The spin of seven strongly repelling electrons on an eight-dot piece of the triangular lattice

The dots, with one orbital each, lie on a triangular grid:

   1   2   3
 4   5   6   7
       8

The 13 nearest-neighbour bonds are 1–2–3, 4–5–6–7, 1–4, 1–5, 2–5, 2–6, 3–6, 3–7, 5–8 and 6–8. The Hamiltonian is H = −t Σ hᵢⱼ + U Σ nᵢ↑nᵢ↓, where hᵢⱼ = Σσ (c†ᵢσ cⱼσ + h.c.) hops along a bond. Here t = 1, so energies are in units of t.

This finite Hubbard model holds seven electrons, and E(S) is its lowest energy with total spin S. Which spin does the ground state have at large U, and from which U on can that be proved?

Each U that suffices for the proof is rounded up, as are bounds marked ≤. Ratios come from the printed numbers.

The one-electron levels are −3.60168, −1.73205, −0.66012, 0, 1, 1.26180, 1.73205 and 2. The fully polarized state fills the lowest seven, for an energy of −2.0000 at any U. There is one hole, and the product of the matrix elements −t is negative around the loop through dots 1, 2 and 5, so Nagaoka's sign condition fails. Let T be the hopping, P project on states with no doubly occupied dot, and Q = 1 − P. At U = ∞ only PTP is left.

S | multiplets in P | in Q | lowest of T | lowest of PTP
1/2 | 112 | 2240 | −11.9877 | −3.0396
3/2 | 112 | 1232 | −10.3276 | −2.9543
5/2 | 48 | 168 | −7.3337 | −2.7643
7/2 | 8 | 0 | −2.0000 | −2.0000

The doublet wins at U = ∞, and since that state feels no repulsion, its energy E* ≈ −3.0396 is an upper bound at every U. For another spin, let γ be the height of PTP above E*, and κ the depth of T below E*, so that Q(H − E*)Q ≥ U − κ. With B = QTP, the Schur complement shows that this spin lies above E* once U > κ + ‖B(PTP − E*)⁻¹B†‖, and more crudely once U > κ + ‖B‖²/γ. For S = 3/2 the crude value is about 7.2880 + 23.66/0.0853. Keeping all of QHQ gives the exact U at which the spin passes E*. Each value is rounded up and verified (2.3 s in all), and covers every larger U. S = 7/2 has no states in Q, and stays above E*.

S | κ | γ | ‖B‖² | U that suffices: crude | with the resolvent | with all of QHQ
3/2 | 7.2880 | 0.0853 | 23.66 | 285 | 274 | 266
5/2 | 4.2941 | 0.2753 | 16.29 | 63.5 | 62.5 | 57

So the ground state is a doublet for every U ≥ 266. The crude test asks for 1.07 times that, and the resolvent for 1.03 times. The doublet's own energy is lower at finite U, and an upper bound found at one U holds for all smaller U. Using it in place of E* extends the proof a step at a time.

from U | E(1/2) ≤ | first other spin to reach it | proved down to U
266 | −3.1409 | 3/2 | 122
122 | −3.2600 | 3/2 | 73.6
73.6 | −3.4038 | 3/2 | 49.8
49.8 | −3.5754 | 3/2 | 35.7
35.7 | −3.7820 | 3/2 | 26.5
26.5 | −4.0304 | 3/2 | 20.1
20.1 | −4.3289 | 3/2 | 15.4
15.4 | −4.6914 | 3/2 | 11.9

Together these prove S = 1/2 for all U ≥ 11.9, where we stop. Uncertified values of E(S) − E*, for the spins that depend on U, are:

U | S = 1/2 | S = 3/2 | S = 5/2
10 | −2.422 | −1.919 | −1.105
20 | −1.295 | −0.994 | −0.475
50 | −0.534 | −0.362 | −0.037
100 | −0.269 | −0.140 | 0.117
200 | −0.135 | −0.028 | 0.196
500 | −0.054 | 0.040 | 0.243
1000 | −0.027 | 0.063 | 0.259

Other electron numbers N < 8 go the same way.

N | E* | other S | κ | γ | ‖B‖² | U with the resolvent | with all of QHQ
2 | −5.9905 (S = 0) | 1 | −0.6568 | 0.6568 | 0.00 | 0 | 0
3 | −6.8667 (S = 1/2) | 3/2 | −0.8729 | 0.8729 | 0.00 | 0 | 0
4 | −6.9301 (S = 0) | 1 | 2.6654 | 0.0598 | 17.62 | 229 | 223
4 | the same | 2 | −0.9363 | 0.9363 | 0.00 | 0 | 0
5 | −6.5118 (S = 1/2) | 3/2 | 3.0837 | 0.4130 | 17.77 | 42.5 | 36.7
5 | the same | 5/2 | −1.5180 | 1.5180 | 0.00 | 0 | 0
6 | −5.1282 (S = 1) | 0 | 6.8595 | 0.0098 | 27.30 | 2420 | 2411
6 | the same | 2 | 3.4673 | 0.4047 | 17.41 | 43.9 | 38.2
6 | the same | 3 | −1.3962 | 1.3962 | 0.00 | 0 | 0